Bosons with frustrated hopping on the kagome lattice at filling 1/2

Each site of the infinite kagome lattice (corner-sharing triangles) holds any number of bosons, n = b†b. A site has 4 neighbours.
H = Σ_⟨ij⟩ K_ij + Σ u_i, with K_ij = b_i†b_j + h.c. and u = (5/2)n(n − 1).
Bound e, the lowest energy per site at mean density ⟨n⟩ = 1/2.

Bounds and percentage ranges are rounded outwards (lower ends down, upper ends up). Gaps and other percentages come from the printed numbers.

Anderson's bound writes H as a sum of overlapping cluster Hamiltonians h, each at least its lowest level. A chemical potential handles the density: replacing u by v = u + 2n shifts e by 1. Each h conserves N = Σ n, so small N can be diagonalized (levels at or near the minimum are rounded down, to certified floors). For the tail of large N, h is bounded by a sum of one-site floors, since ±K_ij ≤ n_i + n_j.
A bond has h = K₁₂ + ¼(v₁ + v₂). On |0, 2⟩, |1, 1⟩, |2, 0⟩ it is [9/4, √2, 0; √2, 1, √2; 0, √2, 9/4]. For N = 0…2 the lowest levels are 0, −0.5001, −0.47. For whole n the floor is 0.625n² − 1.125n ≥ 0.7n − 1.2 on each end, so h ≥ 0.7N − 2.4, which is at least −0.3 from N = 3 on. So e ≥ −1 + 2 × (−0.5001) ≥ −2.001.

For the star of bonds around a site, let h be 0.55u + 1.28n at the centre, plus the mean of 0.45u + 1.26n + 2K over its 4 neighbours. For N = 0…7 the lowest levels are 0, −0.313, −0.4483, −0.449, −0.323, −0.068, 0.325, 0.852. For whole n the floor is 1.375n² − 2.095n ≥ 0.38n − 1.1 on the centre and 0.28125n² − 0.46625n ≥ 0.38n − 0.5675 on each of 4 tips, so h ≥ 0.38N − 3.37, which is at least −0.33 from N = 8 on. The stars add up to H with u replaced by u + 2.54n, so e ≥ −1.27 − 0.449 ≥ −1.719.

Trial states bound e from above. The best Gutzwiller product of one-site states that was found has probabilities P(0), P(1), … ≈ 0.529, 0.443, 0.028, <0.001, … with |⟨b⟩| = 0.65; its phases are optimized over a 3-site cell. From its unrounded amplitudes, on-site energy 0.1463 and hopping −0.838 give e ≤ −0.691. Products of clusters of 2 sites, holding 1/4 of the bonds, give −0.701. Those of 3 sites, holding 1/2 of the bonds, give −0.711.

In the table, a cluster's bonds first have equal weights within a class, each with its share of its ends. Then each u, n and bond gets its own weight. The chemical potential is optimized for every entry. Sectors up to the listed N are certified one by one. A star's rim is the bonds among its tips. Gaps from the reweighted bounds to −0.711 are relative to T = 0.840, the size of the hopping energy in the cluster product.
clusters | sites | N ≤ | states in the largest sector | e ≥ (equal) | e ≥ (reweighted) | gap | seconds
bonds | 2 | 24 | 25 | −2.001 | −2.001 | 154% | 0.2
pairs of adjacent bonds | 3 | 5 | 21 | −1.796 | −1.796 | 129% | 0.09
triangles | 3 | 6 | 28 | −0.834 | −0.834 | 15% | 0.09
stars | 5 | 8 | 495 | −1.720 | −1.719 | 120% | 0.6
stars with their rims | 5 | 11 | 1365 | −0.834 | −0.811 | 12% | 4

Once averaged over the lattice's symmetries, a state has the same ⟨n⟩, ⟨u⟩ and ⟨K⟩ throughout each class, and reweighting exploits that. The optimum of the equally weighted stars with their rims has these uncertified averages:
part | averages | its best share of the class's u or K
α: 1 site of degree 4 | ⟨n⟩ = 0.44, ⟨u⟩ = 0.00 | 0.34
β: 4 sites of degree 2 | ⟨n⟩ = 0.53, ⟨u⟩ = 0.14 | 0.66
4 bonds α–β | ⟨K⟩ = −0.22 | 0.69
2 bonds β–β | ⟨K⟩ = −0.94 | 0.31
After reweighting, ⟨u⟩ = 0.10 on sites and ⟨K⟩ = −0.45 on bonds. Leaving the weights of n, of u or of the bonds unoptimized gives −0.815, −0.811 or −0.819. With all weights free, also making equivalent sites agree on every P(n) up to n = 4 adds nothing visible. At the reweighted optimum (−0.811) the 5-site cluster has N = 2 and 3 with weights 0.50 and 0.50, and P(n) ≈ 0.519, 0.463, 0.018, <0.001, … on a site of degree 4, against 0.526, 0.449, 0.025, <0.001, … in the cluster product. Thus −0.811 ≤ e ≤ −0.711, and the Gutzwiller bound is too high by 2.3% to 15% of T.

With the hopping scaled by s, using reweighted stars with their rims:
s | e ≥ | Gutzwiller e ≤ | its largest |⟨b⟩|
1/4 | −0.179 | −0.137 | 0.55
1/2 | −0.376 | −0.302 | 0.59
3/4 | −0.587 | −0.488 | 0.63
5/4 | −1.041 | −0.906 | 0.66
3/2 | −1.275 | −1.128 | 0.67
2 | −1.772 (limited by the tail) | −1.587 | 0.68
As e is concave in s, the true hopping energy at s = 1 is at least (−1.772 + 0.711)/1 = −1.061 and at most (−0.711 + 0.179)/0.75 < −0.709.